Which orbitals give the best lower bound from a few operators: one C–C σ bond and one C–N σ bond of the molecule CC(=O)NO with its C2–N bond stretched to 1.90 Å

The molecule C₂H₅NO₂ (SMILES CC(=O)NO, with its heavy atoms numbered from the left), with its C2–N bond stretched from 1.35 to 1.90 Å. Bond lengths in Å: C1–C2 1.51. We keep 4 electrons in 4 atom-centred combinations of RHF/6-31G orbitals, and freeze the other 36. They are 1 = sp(C1→C2), 2 = sp(C2→C1), 3 = sp(C2→N), 4 = sp(N→C2).

Let a_p and b_p remove an up and a down electron from orbital p, and E_pq = a_p†a_q + b_p†b_q. Then H = Σ h_pq E_pq + ½ Σ (pq|rs) (E_pq E_rs − δ_qr E_ps) is defined by these rounded integrals, with h_pq = h_qp and (pq|rs) = (qp|rs) = (rs|pq). Any others are set to zero. That can drop small repulsion integrals, apart from their mean field, which we add to h. With that and the rounding, this H is only a model of the active space. Energies are in millihartree.
h11 = −1508, h22 = −1932, h33 = −1749, h44 = −1738, h12 = −490, h13 = 38, h14 = −10, h23 = −170, h24 = −23, h34 = −272
(11|11) = 769, (11|22) = 495, (11|33) = 337, (11|44) = 222, (22|22) = 841, (22|33) = 588, (22|44) = 308, (33|33) = 662, (33|44) = 402, (44|44) = 824
(12|12) = 13, (13|13) = 6, (23|23) = 57, (24|24) = 2, (34|34) = 11
(11|12) = 10, (11|13) = −31, (11|14) = −6, (11|23) = −10, (11|24) = 3, (11|34) = −4, (22|12) = 24, (22|13) = −2, (22|14) = −3, (22|23) = −8, (22|24) = 2, (22|34) = −12, (33|13) = 22, (33|23) = 24, (33|34) = 3, (44|12) = 2, (44|13) = 10, (44|14) = 6, (44|23) = 30, (44|24) = −13, (44|34) = 11
(12|13) = −3, (14|23) = 2, (23|24) = −5, (23|34) = 7

E₀ is the lowest energy of this finite-basis H for 4 electrons with total spin 0. ⟨H⟩ is linear in the moments γ_pq = ⟨E_pq⟩ and Γ(pq|rs) = ⟨E_pq E_rs⟩ − δ_qr γ_ps, the spin-free one- and two-electron reduced density matrices (RDMs). As H is real, we can take the state to be real, with γ_pq = γ_qp and Γ(pq|rs) = Γ(rs|pq) = Γ(qp|sr). Minimizing ⟨H⟩ over all values of the moments that meet a chosen set of necessary conditions is a semidefinite program, and gives a lower bound (the variational 2-RDM method, or bootstrap).

Our operators are the excitations E_pq, the triplet excitations M_pq = √6 b_p†a_q, the singlet pairs S_pq = b_q a_p + b_p a_q, the triplet pairs T_pq = √6 a_q a_p, the hole pairs S† and T†, and c_p = √2 a_p and c†. The square roots only clear fractions. Averaging a state over all directions of its spin leaves γ and Γ unchanged, so we always do so, for trial states too. Then γ and Γ determine the averages of our operators' products. Normal ordering gives
⟨E_pq†E_rs⟩ = δ_pr γ_qs + Γ(qp|rs)
⟨M_pq†M_rs⟩ = 3δ_pr γ_qs − Γ(qp|rs) − 2Γ(qs|rp)
⟨S_pq†S_rs⟩ = Γ(pr|qs) + Γ(ps|qr)
For holes, add 2δ_pq w_rs + 2δ_rs w_pq − δ_ps w_rq − δ_rq w_ps to each Γ(pq|rs), where w = δ − γ.

The N-representability conditions that we impose are:
- Sum rules, two for the number of electrons and one for the total spin: Σ γ_pp = 4, Σ_r Γ(pq|rr) = 3γ_pq and Σ_r Γ(pr|rq) = 0.
- Box bounds: 0 ≤ γ_pp ≤ 2, 0 ≤ Γ(pp|qq) ≤ 4, and any other γ is within ±1 and Γ within ±2.
- ⟨A†A⟩ ≥ 0 for each single operator A above.
- The square O†O has ⟨O†O⟩ ≥ 0 for every real combination O of the operators in a chosen basis, so that their moment matrix ⟨A†B⟩ is positive semidefinite. It has a block for each type of operator, and the constant 1 counts as type E. Complete blocks give the P (S, T), Q (S†, T†) and G (E, M) conditions.

This H is small enough to diagonalize, so we do that first. To make a trial state, we take the main kets of the exact lowest state, and optimize and round their amplitudes. This trial state, which we don't normalize, gives an upper bound. In its kets, pq creates the singlet pair a_p†b_q† + a_q†b_p†, and pp creates a_p†b_p†.
ψ = 100|12 44⟩ + 99|22 44⟩ + 94|12 34⟩ + 86|22 34⟩ + 74|11 34⟩ + 73|11 44⟩ + 50|12 33⟩ + 43|11 33⟩ + 43|22 33⟩ − 21|14 22⟩ + 15|11 24⟩ − 10|13 22⟩ + 7|11 23⟩ + 6|13 44⟩ − 6|14 33⟩ − 4|24 33⟩ − 4|33 44⟩ + 3|23 44⟩
Its energy is U ≈ −5851.921, and its correlation energy, counted from the determinant of its most occupied natural orbitals, is 34. The orbitals hold 0.93, 1.09, 0.74 and 1.25 electrons, each rounded separately. By the gap we mean U minus the lower bound, and by a gain or loss a rise or fall of the lower bound. We also solve with complete blocks beforehand, and use that bound and E₀ to judge our progress and decide when to stop.

We start with an empty basis. The bound is then −7762.

A complete block is the same condition in any orbitals, but a few operators are not, and nor are the box bounds. We add up to 25 operators in these orbitals, and then start again in localized orbitals that span the same space. To set that budget, we made a first run in each set of orbitals, not shown here. Each could go past 12 operators while its gap was still large, but had to stop once it had 24 or more. They added 27 and 25 respectively, and both were cut off with their gaps still large. We took the smallest number, but at least 12. At each step we look for single operators or small groups that would rule out the current minimizer, and shortlist them, mainly by cheap estimates that use ψ. We try each candidate by solving again, and keep the one that raises the bound most per operator. Those that we show or work through are picked afterwards: the winner, and a sample that favours large gains and violations. Choices are made before rounding, and ties or very near ties are broken arbitrarily. Gains, losses and computed bounds follow from the rounded gaps, so a very small gain or loss shows as zero. Moments, matrix entries, weights and other diagnostics are each rounded from unrounded values, so they can disagree in the last digits, or show as zero when small. Numbers are computed in floating point unless they are called proved. Proved bounds are rounded outwards, and the windows between them come from the printed numbers, as do percentages. By the minimizer we mean the optimal moments, taken near their analytic centre if they aren't unique.

The dual solution is a certificate: it writes ⟨H⟩ as the bound plus nonnegative terms, such as weighted squares. A term's slack is its value in ψ, so the slacks add up to the gap and show where the bound, or ψ, falls short. In a tight certificate, an operator's square can therefore have a large weight only if the operator nearly annihilates ψ. A certificate's split into squares isn't unique, so squares that we quote in different places can come from different splits.

Step 1. The gap is 1910. We try 22 candidates, and show 13.
Terms with most slack, taking at most one from each block: 178(1 − γ23) has 159; 74(2 − Γ(11|23)) has 139.
(a) The minimizer has Γ(11|13) = 2 (−0.02 in ψ; coefficient −62 in ⟨H⟩, counting every term with this moment), γ13 = −1 (−0.05 in ψ; coefficient 76 in ⟨H⟩), γ11 = 1, γ33 = 1, Γ(11|11) = 0, Γ(11|33) = 2 and Γ(13|31) = −1. For O = M13 + 0.8 M11,
⟨O†O⟩ = [3γ33 − 2Γ(11|33) − Γ(13|31)] + 0.64[3γ11 − 3Γ(11|11)] + 1.6[3γ13 − 3Γ(11|13)] = 0.00 + 1.92 − 14.40 = −12.48, against 2.1 in ψ.
Adding M11 and M13 would constrain Γ(11|13) and γ13, whose box-bound terms have slack 117 + 61 = 178. They gain 170.
(b) The minimizer has Γ(23|23) = −2 (0.00 in ψ; coefficient 57 in ⟨H⟩), γ22 = 1, Γ(22|33) = 1 and Γ(23|32) = 1. For O = M23 − M32,
⟨O†O⟩ = [3γ33 − 2Γ(22|33) − Γ(23|32)] + [3γ22 − 2Γ(22|33) − Γ(23|32)] + 6Γ(23|23) = 0.00 + 0.00 − 12.00 = −12.00, against 3.1 in ψ.
Adding M23 and M32 would constrain Γ(23|23), whose box-bound term has slack 114. They gain 111.
(c) For O = S11† − 0.9 S13†,
⟨O†O⟩ = [4 − 4γ11 + 2Γ(11|11)] + 0.81[2 − γ11 − γ33 + Γ(11|33) + Γ(13|31)] − 1.8[2Γ(11|13) − 2γ13] = 0.00 + 0.81 − 10.80 = −9.99, against 1.4 in ψ.
Adding S11† and S13† would constrain Γ(11|13) and γ13, whose box-bound terms have slack 117 + 61 = 178. They gain 171.
Gains from other candidates: E11, E31 and E33 → 303; E22, E23 and E43 → 188; E31 and E33 → 132; M13 and M33 → 112; M22 and M32 → 111; M42, M43 and M44 → 98; S11 and S13 → 114; S13 and S33 → 112; S22 and S23 → 123; S22 and S33 → 114.
We keep E11, E31 and E33. The new certificate has E11 in the square of E11 − 0.9 E33 − 0.41 E31, with weight 69, and its cross terms with E11 supply −56 of the coefficient −62 of Γ(11|13) in ⟨H⟩.

Step 2. The gap is 1607. We try 23 candidates, and show 12.
(a) The minimizer has Γ(13|13) = −2 (−0.01 in ψ; coefficient 6 in ⟨H⟩), γ11 = 1, γ33 = 1 and Γ(13|31) = 0.77. For O = E13 + E31,
⟨O†O⟩ = [γ33 + Γ(13|31)] + [γ11 + Γ(13|31)] + 2Γ(13|13) = 1.77 + 1.77 − 4.00 = −0.46, against 1.0 in ψ.
Adding E13 would constrain Γ(13|13) and γ13, whose box-bound terms have slack 12 + 7 = 19. It gains 5.
(b) The minimizer has Γ(13|44) = −2 (−0.02 in ψ; coefficient 20 in ⟨H⟩), Γ(11|44) = 1.94 (1.13 in ψ), γ44 = 1, Γ(11|11) = 0, Γ(11|13) = 0.38 and Γ(44|44) = 0. For O = E44 − 0.8 E11 + 0.6 E31,
⟨O†O⟩ = [γ44 + Γ(44|44)] + 0.64[γ11 + Γ(11|11)] + 0.36[γ11 + Γ(13|31)] − 1.6Γ(11|44) + 1.2Γ(13|44) − 0.96Γ(11|13) = 1.00 + 0.64 + 0.64 − 3.10 − 2.40 − 0.36 = −3.58, against 1.1 in ψ.
Adding E44 would constrain Γ(13|44) and Γ(33|44), whose box-bound terms have slack 52 + 6 = 58. It gains 132.
(c) The minimizer has Γ(12|22) = −2 (0.54 in ψ; coefficient 48 in ⟨H⟩), γ12 = 1, γ22 = 1, Γ(11|22) = 0.11, Γ(12|21) = 0.11 and Γ(22|22) = 0. For O = S12† + S22†,
⟨O†O⟩ = [2 − γ11 − γ22 + Γ(11|22) + Γ(12|21)] + [4 − 4γ22 + 2Γ(22|22)] + 2[2Γ(12|22) − 2γ12] = 0.22 + 0.00 − 12.00 = −11.78, against 0.1 in ψ.
Adding S12† and S22† would constrain Γ(12|22) and γ12, whose box-bound terms have slack 71 + 24 = 95. They gain 84.
Gains from other candidates: the constant → 20; E14 and E44 → 184; E32 → 126; E42 → 8; M23 and M32 → 106; M42, M43 and M44 → 98; S22 and S23 → 129; S22 and S33 → 112; S22† and S33† → 112.
We keep E44, which counts the electrons in sp(N→C2). The sum E33 + E44 counts the electrons in sp(C2→N) and sp(N→C2) together, and that number fluctuates much less than its parts: its variance is 0.018 in ψ, against 0.35 for E44 alone. The new certificate has E44 in the square of E11 − 0.82 E33 − 0.4 E44 − 0.36 E31, with weight 83.

In tables, O combines the new operators, and perhaps some already in the basis, so that its square has a negative average at the minimizer.

Step 3. The gap is 1475. We try 23 candidates, and show 9.
The off-diagonal moments that lower the minimizer's energy most, relative to ψ, are γ23 = 1 (0.11 in ψ; coefficient −340 in ⟨H⟩), Γ(23|44) = −2 (0.11 in ψ; coefficient 60 in ⟨H⟩) and Γ(12|22) = −2 (0.54 in ψ; coefficient 48 in ⟨H⟩).
add | O | ⟨O†O⟩ | in ψ | gain
E14 | E11 − E14 | −4.2 | 2.3 | 52
E14, E22, E23, E32 | E22 − E23 − 0.9 E14 − 0.9 E32 | −21 | 2.1 | 530
E23 | E23 − 0.7 E11 + 0.7 E44 | −4.8 | 0.79 | 122
E32 | E32 − 0.7 E11 + 0.7 E44 | −4.8 | 1.1 | 110
E43 | E11 − E43 | −1.8 | 0.87 | 35
M21, M22 | M21 − 0.9 M22 | −13 | 0.1 | 70
M42, M43, M44 | M43 − 0.9 M42 − 0.7 M44 | −30 | 0.9 | 102
S22, S23 | S22 − S23 | −8.0 | 1.2 | 134
S12†, S22† | S22† + 0.9 S12† | −10 | <0.1 | 82
We keep E14, E22, E23 and E32.

Step 4. The gap is 945. We try 22 candidates, and show 13.
(a) The minimizer has Γ(24|44) = 2 (0.04 in ψ; coefficient −26 in ⟨H⟩), Γ(22|44) = 1.09, Γ(24|42) = −0.08 and Γ(44|44) = 0.01. For O = S44 − 0.9 S24,
⟨O†O⟩ = 2Γ(44|44) + 0.81[Γ(22|44) + Γ(24|42)] − 3.6Γ(24|44) = 0.02 + 0.82 − 7.20 = −6.36, against 1.7 in ψ.
Adding S24 and S44 would constrain Γ(24|44), whose box-bound term has slack 59. They gain 57.
(b) The minimizer has Γ(23|34) = −2 (0.07 in ψ; coefficient 14 in ⟨H⟩), Γ(34|43) = −0.91 (0.57 in ψ; coefficient 11 in ⟨H⟩), Γ(22|34) = 2 (1.00 in ψ; coefficient −24 in ⟨H⟩), γ22 = 1.09, γ23 = 0.77, γ33 = 0.92, Γ(22|22) = 0.22, Γ(22|23) = 0.45 and Γ(23|32) = 0.85. For O = E43 − 0.7 E22 + 0.6 E23,
⟨O†O⟩ = [γ33 + Γ(34|43)] + 0.49[γ22 + Γ(22|22)] + 0.36[γ33 + Γ(23|32)] − 1.4Γ(22|34) + 1.2Γ(23|34) − 0.84[γ23 + Γ(22|23)] = 0.01 + 0.64 + 0.64 − 2.80 − 2.40 − 1.02 = −4.93, against 0.77 in ψ.
Adding E43 would constrain Γ(34|44), γ34, Γ(22|34), Γ(23|34) and 2 more, whose box-bound terms have slack 42 + 40 + 30 + 29 + 45 = 186. It gains 189.
(c) The minimizer has Γ(12|22) = −2 (0.54 in ψ; coefficient 48 in ⟨H⟩), γ11 = 0.99, γ12 = 1, Γ(11|22) = 1.08 and Γ(12|21) = −0.99. For O = S12† + S22†,
⟨O†O⟩ = [2 − γ11 − γ22 + Γ(11|22) + Γ(12|21)] + [4 − 4γ22 + 2Γ(22|22)] + 2[2Γ(12|22) − 2γ12] = 0.01 + 0.08 − 12.00 = −11.91, against 0.1 in ψ.
Adding S12† and S22† would constrain Γ(12|22) and γ12, whose box-bound terms have slack 71 + 24 = 95. They gain 83.
Gains from other candidates: E12 → 156; E12, E13 and E21 → 468; E24 → 89; E24 and E42 → 158; E34 → 182; E42 → 94; M21 and M22 → 63; M32 and M42 → 55; M43 and M44 → 35; S34† and S44† → 48.
We keep E43, which moves an electron from sp(C2→N) to sp(N→C2). The new certificate has E43 in the square of E43 − 0.63 E22 − 0.44 E11 + 0.17 E32 + …, with weight 42, and its cross terms with E43 supply all of the coefficient 14 of Γ(23|43) in ⟨H⟩.

Step 5. The gap is 756. We try 22 candidates, and show 9.
Terms with most slack: the square of E22 − E11 − 0.73 E44 + 0.65 E33 + … with weight 37 has 109; 28(2 + Γ(12|22)) has 71; 30(2 − Γ(24|44)) has 59.
(a) The minimizer has Γ(24|44) = 2 (0.04 in ψ; coefficient −26 in ⟨H⟩), γ24 = 1 (0.06 in ψ; coefficient −46 in ⟨H⟩), γ22 = 1.14, γ44 = 1, Γ(24|42) = −1 and Γ(44|44) = 0. For O = E42 − 0.9 E44,
⟨O†O⟩ = [γ22 + Γ(24|42)] + 0.81[γ44 + Γ(44|44)] − 1.8[γ24 + Γ(24|44)] = 0.14 + 0.81 − 5.40 = −4.45, against 1.8 in ψ.
Adding E42 would constrain Γ(24|44), γ24, Γ(23|24), Γ(24|43) and Γ(24|33), whose box-bound terms have slack 59 + 26 + 20 + 12 + 12 = 129. It gains 118.
(b) The minimizer has Γ(12|22) = −2 (0.54 in ψ; coefficient 48 in ⟨H⟩), γ11 = 1, γ12 = 1, Γ(11|22) = 1.14, Γ(12|21) = 0.03 and Γ(22|22) = 0.29. For O = M21 − 0.9 M22,
⟨O†O⟩ = [3γ11 − 2Γ(11|22) − Γ(12|21)] + 0.81[3γ22 − 3Γ(22|22)] − 1.8[3γ12 − 3Γ(12|22)] = 0.69 + 2.07 − 16.20 = −13.44, against 0.1 in ψ.
Adding M21 and M22 would constrain Γ(12|22) and γ12, whose box-bound terms have slack 71 + 24 = 95. They gain 72.
(c) The minimizer has Γ(34|34) = −2 (0.33 in ψ; coefficient 11 in ⟨H⟩), Γ(33|34) = 0.80 (0.31 in ψ; coefficient 6 in ⟨H⟩), γ33 = 0.86, γ34 = 1, Γ(33|33) = 0 and Γ(34|43) = 0.17. For O = E34 + 0.9 E43 − 0.8 E33,
⟨O†O⟩ = [γ44 + Γ(34|43)] + 0.81[γ33 + Γ(34|43)] + 0.64[γ33 + Γ(33|33)] + 1.8Γ(34|34) − 1.6[γ34 + Γ(33|34)] − 1.44Γ(33|34) = 1.17 + 0.83 + 0.55 − 3.60 − 2.88 − 1.15 = −5.08, against 1.6 in ψ.
Adding E34 would constrain γ34, γ24, Γ(34|34) and γ14, whose box-bound terms have slack 35 + 26 + 26 + 7 = 94. It gains 195.
Gains from other candidates: E12 → 132; E12 and E21 → 313; E13 → 48; E24 → 110; S24 and S44 → 60; S12† and S22† → 82.
We keep E34, which moves an electron from sp(N→C2) to sp(C2→N). The operator E34 − 1.3 E33 takes an electron from the antibonding combination of sp(N→C2) and sp(C2→N), φ4 − 1.3φ3 (where φ_p is orbital p), which holds only 0.03 electrons. So its square averages to only 0.15 in ψ, against 1.8 for E34 alone. The new certificate has E34 in the square of E34 + 0.98 E44 − 0.91 E33 − 0.91 E22 + …, with weight 67, and its cross terms with E34 supply −123 of the coefficient −544 of γ34 in ⟨H⟩.

Step 6. The gap is 561. We try 23 candidates, and show 7.
Terms with most slack: 28(2 + Γ(12|22)) has 71; the square of E32 − 0.92 E11 + 0.85 E22 + 0.81 E23 + … with weight 22 has 60.
Off the diagonal, the energy is lowered most by Γ(12|22) = −2 (0.54 in ψ; coefficient 48 in ⟨H⟩), γ23 = 0.45 (0.11 in ψ; coefficient −340 in ⟨H⟩), Γ(24|44) = 2 (0.04 in ψ; coefficient −26 in ⟨H⟩) and Γ(12|12) = −2 (0.41 in ψ; coefficient 13 in ⟨H⟩).
add | O | ⟨O†O⟩ | in ψ | gain
E24 | E24 − 0.8 E33 + 0.7 E34 | −5.7 | 0.68 | 137
E42 | E42 + 0.7 E11 − 0.7 E44 | −6.3 | 0.85 | 114
M12, M14, M31 | M12 − 0.8 M14 + 0.6 M31 | −19 | 3.3 | 23
M21, M22 | M21 − 0.9 M22 | −14 | 0.1 | 83
S24, S44 | S24 − 0.9 S44 | −6.2 | 1.6 | 53
S11†, S22† | S11† + S22† | −7.8 | 3.3 | 26
S12†, S22† | S22† + 0.9 S12† | −9.0 | 0.02 | 75
We keep E24, which moves an electron from sp(N→C2) to sp(C2→C1). The new certificate has E24 in the square of E24 − 0.3 E14 − 0.21 E44 − 0.07 E23 + …, with weight 74, and its cross terms with E24 supply all of the coefficient −10 of Γ(23|42) in ⟨H⟩.

Steps 7 to 16, showing only what we keep:
step | gap | add | O | ⟨O†O⟩ | in ψ | gain
7 | 424 | E12 | E11 − E12 − 0.8 E22 | −7.1 | 1.0 | 97
8 | 327 | E21 | E21 − E22 + 0.8 E12 | −3.5 | 0.90 | 122
9 | 204.5 | E13 | E13 + 0.9 E31 | −3.2 | 0.85 | 119.7
10 | 84.8 | E42 | E42 + 0.9 E24 | −2.7 | 0.86 | 24.2
11 | 60.6 | M33, M43 | M43 + 0.4 M33 | −0.25 | 0.042 | 21.9
12 | 38.7 | M34 | M33 + 0.8 M43 − 0.7 M34 | −0.41 | 0.062 | 6.0
13 | 32.7 | E41 | E13 + E23 + E41 | −0.88 | 0.40 | 4.1
14 | 28.64 | M12, M21, M22 | M22 − 0.9 M21 + 0.8 M12 | −0.78 | 0.35 | 20.33
15 | 8.31 | M23 | M43 + 0.9 M21 − 0.6 M22 + 0.5 M33 + 0.3 M23 | −0.043 | 0.033 | 0.68
16 | 7.63 | M41, M42 | M33 − 0.9 M34 − 0.9 M41 + 0.9 M42 − 0.2 M23 | −0.13 | 0.062 | 0.79

With 25 operators added, the bound is −5858.76 and the gap is 6.84.

The sum-of-squares certificate for the conditions that we chose, rounded to rational numbers and verified in exact arithmetic, proves E₀ ≥ −5858.77. These are some of its main squares:
weight | operator | slack
288 | E22 − 0.55 E44 − 0.48 E21 + 0.33 E12 + … | 0.5
219 | E11 − 0.52 E33 + 0.44 E21 − 0.43 E44 + … | 0.4
88 | M22 − 0.75 M21 + 0.49 M12 + 0.2 M43 + … | 0.3
The operator E22 − 1.1 E21 takes an electron from the antibonding combination of sp(C2→C1) and sp(C1→C2), φ2 − 1.1φ1, which holds only 0.03 electrons. So its square averages to only 0.066 in ψ, against 1.6 for E22 alone.
The sum E33 + E44 counts the electrons in sp(C2→N) and sp(N→C2) together, and that number fluctuates much less than its parts: its variance is 0.018 in ψ, against 0.36 for E33 alone.
The operator M22 + 0.9 M12 puts an electron into the bonding combination of sp(C2→C1) and sp(C1→C2), φ2 + 0.9φ1, which already holds 1.98 electrons. So its square averages to only 0.048 in ψ, against 1.7 for M22 alone.

With the trial state, we have proved −5858.77 ≤ E₀ ≤ −5851.92, a window of 6.85, or 20% of ψ's correlation energy. Our earlier diagonalization gave E₀ ≈ −5851.97, so the lower bound is off by 6.80 and the upper by 0.05.

Now take localized orbitals. In terms of the first set of orbitals χ, they are:
1 = σ(C1–C2) ≈ 0.67χ1 + 0.74χ2
2 = σ(C2–N) ≈ −0.08χ1 + 0.59χ3 + 0.80χ4
3 = σ*(C2–N) ≈ −0.06χ2 + 0.80χ3 − 0.59χ4
4 = σ*(C1–C2) ≈ 0.74χ1 − 0.67χ2 + 0.10χ4
The integrals are rounded afresh, so E₀ may change a little:
h11 = −2237, h22 = −2007, h33 = −1472, h44 = −1212, h12 = −89, h13 = −36, h14 = 167, h23 = −89, h24 = 20, h34 = 109
(11|11) = 699, (11|22) = 344, (11|33) = 415, (11|44) = 628, (22|22) = 629, (22|33) = 538, (22|44) = 328, (33|33) = 558, (33|44) = 395, (44|44) = 619
(12|12) = 16, (13|13) = 26, (14|14) = 149, (23|23) = 150, (24|24) = 17, (34|34) = 26
(11|12) = −15, (11|13) = −20, (11|14) = −39, (11|23) = 95, (11|24) = −37, (11|34) = 15, (22|12) = 30, (22|13) = 31, (22|14) = −64, (22|23) = −83, (22|24) = 31, (22|34) = −32, (33|12) = 24, (33|13) = 20, (33|14) = −99, (33|23) = 13, (33|24) = 20, (33|34) = −3, (44|12) = −18, (44|13) = −17, (44|14) = 2, (44|23) = 85, (44|24) = −37, (44|34) = 16
(12|13) = 18, (12|14) = −22, (12|23) = 6, (12|34) = −12, (13|14) = −5, (13|24) = −6, (13|34) = −20, (14|23) = −37, (14|24) = −16, (14|34) = −9, (23|24) = −22, (23|34) = 25, (24|34) = 7

As before, we first diagonalize H, solve with complete blocks, and make a trial state:
ψ = 500|11 22⟩ − 62|11 33⟩ − 39|22 44⟩ + 11|11 34⟩ + 8|11 23⟩ + 8|14 23⟩ − 6|12 44⟩ − 6|22 33⟩ − 5|11 44⟩ + 5|33 44⟩ + 3|22 34⟩ − 2|12 33⟩ + 2|13 24⟩ + 2|14 22⟩ − 2|14 33⟩ − |23 44⟩
Its energy is U ≈ −5850.090, and its correlation energy, counted from its first ket, is 34. The orbitals hold 1.99, 1.97, 0.03 and 0.01 electrons.

With the same starting basis, the bound is −11416.

Steps 1 to 6, showing only what we keep:
step | gap | add | O | ⟨O†O⟩ | in ψ | gain
1 | 5566 | M22, M23 | M22 + M23 | −12 | 0.1 | 682
2 | 4884 | M24 | M23 + M24 | −18 | 0.1 | 578
3 | 4306 | M33 | M23 + M33 | −12 | 0.1 | 530
4 | 3776 | M14 | M14 + M22 | −12 | <0.1 | 604
5 | 3172 | M21 | M21 − M22 | −18 | 0.1 | 498
6 | 2674 | M41 | M14 − M21 − M41 | −18 | 5.2 | 463

Step 7. The gap is 2211. We try 22 candidates, and show 9.
Terms with most slack: 150(2 + Γ(23|23)) has 263; 82(2 + Γ(14|44)) has 164; 75(2 + Γ(13|33)) has 149.
Off the diagonal, the energy is lowered most by Γ(11|23) = −2 (0.05 in ψ; coefficient 190 in ⟨H⟩), Γ(23|23) = −2 (−0.24 in ψ; coefficient 150 in ⟨H⟩) and γ34 = −1 (−0.01 in ψ; coefficient 218 in ⟨H⟩).
add | O | ⟨O†O⟩ | in ψ | gain
E23, E32 | E23 + 0.6 E32 | −1.7 | 0.45 | 236
M13 | M13 + M24 | −12 | <0.1 | 355
M32 | M21 − M24 − M32 | −18 | 5.7 | 365
M34 | M33 + M34 | −17 | <0.1 | 442
M42 | M24 − 0.6 M42 | −5.1 | 2.0 | 146
M43 | M24 − M43 | −12 | 0.1 | 268
S22, S33, S34 | S33 − S34 + 0.8 S22 | −18 | 1.7 | 399
S24, S33, S34 | S24 + S33 − S34 | −23 | 0.1 | 240
S22†, S33† | S22† + 0.6 S33† | −3.4 | 0.89 | 254
We keep M34, which moves an electron from σ*(C1–C2) to σ*(C2–N) and flips its spin. Since M34 takes an electron from the nearly empty σ*(C1–C2), it nearly annihilates ψ, and its square averages to only 0.039 there. The new certificate has M34 in the square of M34 + 0.24 M21 − 0.1 M23 + 0.07 M33 + …, with weight 87, and its cross terms with M34 supply all of the coefficient 50 of Γ(23|43) in ⟨H⟩.

Step 8. The gap is 1769. We try 22 candidates, and show 11.
(a) The minimizer has Γ(23|23) = −2 (−0.24 in ψ; coefficient 150 in ⟨H⟩), γ22 = 1.95, γ33 = 0.05 and Γ(23|32) = 0. For O = E23 + 0.6 E32,
⟨O†O⟩ = [γ33 + Γ(23|32)] + 0.36[γ22 + Γ(23|32)] + 1.2Γ(23|23) = 0.05 + 0.70 − 2.40 = −1.65, against 0.45 in ψ.
Adding E23 and E32 would constrain Γ(23|23), whose box-bound term has slack 263. They gain 231.
(b) The minimizer has Γ(22|22) = 1.92 and Γ(33|33) = 0.01. For O = S22† + 0.6 S33†,
⟨O†O⟩ = [4 − 4γ22 + 2Γ(22|22)] + 0.36[4 − 4γ33 + 2Γ(33|33)] + 2.4Γ(23|23) = 0.04 + 1.38 − 4.80 = −3.38, against 0.89 in ψ.
Adding S22† and S33† would constrain Γ(23|23), whose box-bound term has slack 263. They gain 253.
(c) The minimizer has Γ(11|34) = 1.98 (−0.01 in ψ; coefficient 30 in ⟨H⟩), γ34 = −1 (−0.01 in ψ; coefficient 218 in ⟨H⟩), Γ(13|41) = 2 (0.01 in ψ; coefficient −10 in ⟨H⟩), γ44 = 0.04, Γ(11|33) = 0.06, Γ(11|44) = 0, Γ(13|31) = 0.03 and Γ(14|41) = 0. For O = M13 + M14,
⟨O†O⟩ = [3γ33 − 2Γ(11|33) − Γ(13|31)] + [3γ44 − 2Γ(11|44) − Γ(14|41)] + 2[3γ34 − 2Γ(11|34) − Γ(13|41)] = 0.00 + 0.12 − 17.92 = −17.80, against less than 0.1 in ψ.
Adding M13 would constrain Γ(13|33), γ34, Γ(13|43), Γ(12|13) and 5 more, whose box-bound terms have slack 137 + 127 + 80 + 72 + 136 = 552. It gains 475.
Gains from other candidates: E13 and E33 → 153; M12 → 159; M31 → 249; S13, S22 and S33 → 435; S13 and S33 → 158; S14 and S44 → 163; S11†, S22† and S34† → 133; S13†, S14† and S33† → 197.
We keep M13, which moves an electron from σ*(C2–N) to σ(C1–C2) and flips its spin. Since M13 puts an electron into the nearly full σ(C1–C2), it nearly annihilates ψ, and its square averages to only 0.0033 there. The new certificate has M13 in the square of M13 − 0.14 M33 − 0.1 M23 + 0.07 M34 + …, with weight 93, and its cross terms with M13 supply all of the coefficient −40 of Γ(13|43) in ⟨H⟩.

Step 9. The gap is 1294. We try 22 candidates, and show 9.
(a) The minimizer has Γ(11|14) = 1.59 (0.01 in ψ; coefficient −78 in ⟨H⟩), γ11 = 1.96, γ14 = −0.40, γ44 = 0.04, Γ(11|11) = 1.93, Γ(11|44) = 0 and Γ(14|41) = 0. For O = M11 + M14,
⟨O†O⟩ = [3γ11 − 3Γ(11|11)] + [3γ44 − 2Γ(11|44) − Γ(14|41)] + 2[3γ14 − 3Γ(11|14)] = 0.09 + 0.12 − 11.94 = −11.73, against less than 0.1 in ψ.
Adding M11 gains 414.
(b) The minimizer has Γ(23|23) = −2 (−0.24 in ψ; coefficient 150 in ⟨H⟩), γ22 = 1.95, γ33 = 0.05 and Γ(23|32) = 0. For O = E23 + 0.6 E32,
⟨O†O⟩ = [γ33 + Γ(23|32)] + 0.36[γ22 + Γ(23|32)] + 1.2Γ(23|23) = 0.05 + 0.70 − 2.40 = −1.65, against 0.45 in ψ.
Adding E23 and E32 would constrain Γ(23|23), whose box-bound term has slack 263. They gain 231.
(c) The minimizer has Γ(12|12) = −2 (0.00 in ψ; coefficient 16 in ⟨H⟩), Γ(11|22) = 3.90 and Γ(12|21) = −1.95. For O = M12 − M21,
⟨O†O⟩ = [3γ22 − 2Γ(11|22) − Γ(12|21)] + [3γ11 − 2Γ(11|22) − Γ(12|21)] + 6Γ(12|12) = 0.00 + 0.03 − 12.00 = −11.97, against 0.2 in ψ.
Adding M12 would constrain γ24, Γ(12|12) and Γ(12|32), whose box-bound terms have slack 42 + 32 + 24 = 98. It gains 224.
Gains from other candidates: M43 → 289; M44 → 414; S11, S22 and S33 → 316; S22, S33 and S44 → 334; S11† and S14† → 162; S11†, S22† and S33† → 333.
We keep M11, which flips the spin in σ(C1–C2).

Step 10. The gap is 880. We try 22 candidates, and show 11.
Terms with most slack: 150(2 + Γ(23|23)) has 263; 68(2 − Γ(14|23)) has 132.
(a) The minimizer has Γ(24|34) = −2 (0.00 in ψ; coefficient 14 in ⟨H⟩) and Γ(24|24) = −2 (−0.02 in ψ; coefficient 17 in ⟨H⟩). For A = M34, B = M42 and C = M24,
⟨A†A⟩ = 3γ44 − 2Γ(33|44) − Γ(34|43) = 0.05
⟨A†B⟩ = −3Γ(24|34) = 6, ⟨B†B⟩ = 3γ22 − 2Γ(22|44) − Γ(24|42) = 5.15
⟨A†C⟩ = −2Γ(23|44) − Γ(24|43) = 0.00, ⟨B†C⟩ = −3Γ(24|24) = 6, ⟨C†C⟩ = 3γ44 − 2Γ(22|44) − Γ(24|42) = 0.13
So O = A − B + 0.9C has ⟨O†O⟩ = −17, against 5.8 in ψ.
Adding M42 would constrain Γ(14|23), Γ(24|33), Γ(23|24), Γ(24|24) and Γ(24|34), whose box-bound terms have slack 132 + 120 + 86 + 34 + 28 = 400. It gains 276.
(b) The minimizer has Γ(12|32) = −2 (0.00 in ψ; coefficient 12 in ⟨H⟩) and Γ(23|24) = 2 (0.04 in ψ; coefficient −44 in ⟨H⟩). For A = M21, B = M24 and C = M32,
⟨A†A⟩ = 3γ11 − 2Γ(11|22) − Γ(12|21) = 0.01
⟨A†B⟩ = 3γ14 − Γ(12|24) − 2Γ(14|22) = 0.01, ⟨B†B⟩ = 3γ44 − 2Γ(22|44) − Γ(24|42) = 0.13
⟨A†C⟩ = −3Γ(12|32) = 6, ⟨B†C⟩ = −3Γ(23|24) = −6, ⟨C†C⟩ = 3γ22 − 2Γ(22|33) − Γ(23|32) = 5.52
So O = A − B − C has ⟨O†O⟩ = −18, against 5.7 in ψ.
Adding M32 would constrain Γ(23|23), Γ(14|23), Γ(24|33), Γ(23|24) and 2 more, whose box-bound terms have slack 263 + 132 + 120 + 86 + 36 = 637. It gains 292.
(c) The minimizer has Γ(23|23) = −2 (−0.24 in ψ; coefficient 150 in ⟨H⟩), γ22 = 1.84, γ33 = 0.15 and Γ(23|32) = 0.00. For O = E23 + 0.7 E32,
⟨O†O⟩ = [γ33 + Γ(23|32)] + 0.49[γ22 + Γ(23|32)] + 1.4Γ(23|23) = 0.15 + 0.90 − 2.80 = −1.75, against 0.66 in ψ.
Adding E23 and E32 would constrain Γ(23|23), whose box-bound term has slack 263. They gain 178.
Gains from other candidates: E14 and E32 → 88; E23 and E41 → 88; M12 → 202; M43 → 223; S11, S22 and S33 → 314; S22, S33 and S44 → 325; S33 and S44 → 51; S22†, S33† and S44† → 292.
We keep M32, which moves an electron from σ(C2–N) to σ*(C2–N) and flips its spin. The new certificate has M32 in the square of M23 + 0.56 M34 + 0.49 M22 − 0.44 M32 + …, with weight 57, and its cross terms with M32 supply all of the coefficient 150 of Γ(23|23) in ⟨H⟩.

Steps 11 to 17, showing only what we keep:
step | gap | add | O | ⟨O†O⟩ | in ψ | gain
11 | 588 | M43 | M34 − M43 | −11 | 0.2 | 289
12 | 299.1 | M31 | M13 − 0.7 M31 | −5.8 | 2.8 | 166.3
13 | 132.8 | M12 | M12 − M21 | −12 | 0.2 | 51.3
14 | 81.5 | M42 | M24 − 0.6 M42 | −5.0 | 2.0 | 38.2
15 | 43.3 | E14, E23, E32, E41 | E14 − E23 − 0.4 E32 + 0.4 E41 | −0.80 | 0.30 | 20.8
16 | 22.46 | E11, E22, E33, E44 | E11 − E22 − E33 + 0.9 E44 | −0.27 | 0.009 | 10.37
17 | 12.09 | E12, E43 | E43 − 0.9 E12 + 0.6 E11 − 0.6 E22 | −0.057 | 0.053 | 4.01

With 25 operators added, the bound is −5858.17 and the gap is 8.08.

The sum-of-squares certificate for the conditions that we chose, rounded to rational numbers and verified in exact arithmetic, proves E₀ ≥ −5858.17. These are some of its main squares:
weight | operator | slack
335 | E14 − 0.14 E23 + 0.1 E41 − 0.09 E43 + … | 0.6
130 | M23 + 0.25 M22 − 0.14 M24 − 0.13 M32 + … | 0.4
129 | E44 + 0.82 E11 − 0.82 E22 − 0.73 E33 + … | 0.5

With the trial state, we have proved −5858.17 ≤ E₀ ≤ −5850.08, a window of 8.09, or 24% of ψ's correlation energy. Our earlier diagonalization gave E₀ ≈ −5850.16, so the lower bound is off by 8.01 and the upper by 0.08.

Each set of orbitals has its own trial state, and complete blocks would leave them gaps of 0.589 and 0.626. So to compare them, we give how far each gap is above that:
operators added, at most | atom-centred orbitals | localized orbitals
0 | 1909 | 5565
5 | 1474 | 3171
10 | 560 | 879
15 | 60.0 | 42.7
20 | 28.05 | 21.83
25 | 6.25 | 7.45